The transverse-field Ising model on a ring of 9 with second-neighbour bonds, at Γ = 1

With Pauli matrices on 9 sites, H = C − Γ Σ Xᵢ and C = Σ J ZᵢZⱼ over 18 bonds:
J = 1 on the path 1–2–…–9, 1–3, 1–8, 1–9, 2–4, 2–9, 3–5, 4–6, 5–7, 6–8, 7–9
Bound the lowest energy E₀.

Bounds are rounded outwards (lower ones down, upper ones up), and the values g(b) are rounded down before they are summed. Errors come from the printed bounds.

C is least, −6, in 78 configurations, such as {1,4,7} down, which frustrates 2–3, 2–9, 3–5, 5–6, 6–8, 8–9. So −6 − 9×1 = −15 ≤ E₀ ≤ −9, the energy with every X = 1. Give each site half of its bonds' energy, of size at most ½Σ|J|. Xᵢ anticommutes with that, so E₀ ≥ −9×√(1² + 2²) ≥ −20.125. That ignores frustration. Sharing out only 0.2C, and bounding the rest by C's minimum, E₀ ≥ −0.8×6 − 9×√(1² + 0.4²) ≥ −14.494.

No off-diagonal element is positive, so E₀ ≥ min Hψ/ψ over configurations, for any ψ > 0 (Barta). Take ψ = r^(C/2) with r = 0.74. If flipping site i raises C by 2bᵢ, then Hψ/ψ = Σ g(bᵢ) with g(b) = −b/2 − 0.74ᵇ, which is at least −2.3 at b = 4, −1.548 at 2, −1 at 0, −0.827 at −2, −1.335 at −4. The worst configuration at each value of C:
C | configurations | down spins of the worst | Hψ/ψ
−6 | 78 | {1,4,7} | 3g(4) + 6g(0) ≥ −12.9
−2 | 216 | {1,2,5} | g(4) + 3g(2) + 2g(0) + 3g(−2) ≥ −11.425
2 | 126 | {1,4} | 2g(4) + 2g(0) + 4g(−2) + g(−4) ≥ −11.243
6 | 72 | {1,2} | 2g(2) + 2g(0) + 2g(−2) + 3g(−4) ≥ −10.755
10 | 18 | {1} | g(4) + 4g(−2) + 4g(−4) ≥ −10.948
18 | 2 | {} | 9g(−4) ≥ −12.015
So Barta's bound is E₀ ≥ −12.9.

The eigenvector certifies −11.78031 ≤ E₀ ≤ −11.78030. It has mean X ≈ 0.81, and weight ≈ 0.69 on the 78 minima of C. Optimized Barta and Rayleigh bounds, with sizes counted after symmetry, and errors from that upper end relative to the 2.7803 that it gains below −9:
  log ψ ∝ C (1 parameter): −12.875 (39%) and −11.699 (2.9%)
  a weight per bond (2 parameters): −12.875 (39%) and −11.708 (2.6%)
  + ZᵢZⱼ at distance 2 (4 parameters): −12.020 (8.6%) and −11.7743 (0.22%)
  + any function of each bᵢ (6 parameters): −11.855 (2.7%) and −11.7794 (0.032%)
Minimizing ⟨H⟩ subject only to ⟨O†O⟩ ≥ 0 needs no enumeration. It gives −12.280 (18%; 13 moments) with O spanned by 1 and single Paulis, −12.280 (18%; 29 moments) with bond ZZ too and −11.846 (2.4%; 181 moments, 0.3 s) with all bond strings.

The two simple lower bounds at other fields, each retuned, with wC shared out among the sites and the rest bounded by C's minimum:
Γ | w | anticommutation ≥ | r | Barta ≥ | E₀ ≤
0.25 | 0.05 | −8.13 | 0.55 | −7.57 | −7.12
3 | 0.55 | −31.46 | 0.87 | −29.16 | −28.22
10 | 1 | −91.79 | 0.9537 | −90.82 | −90.41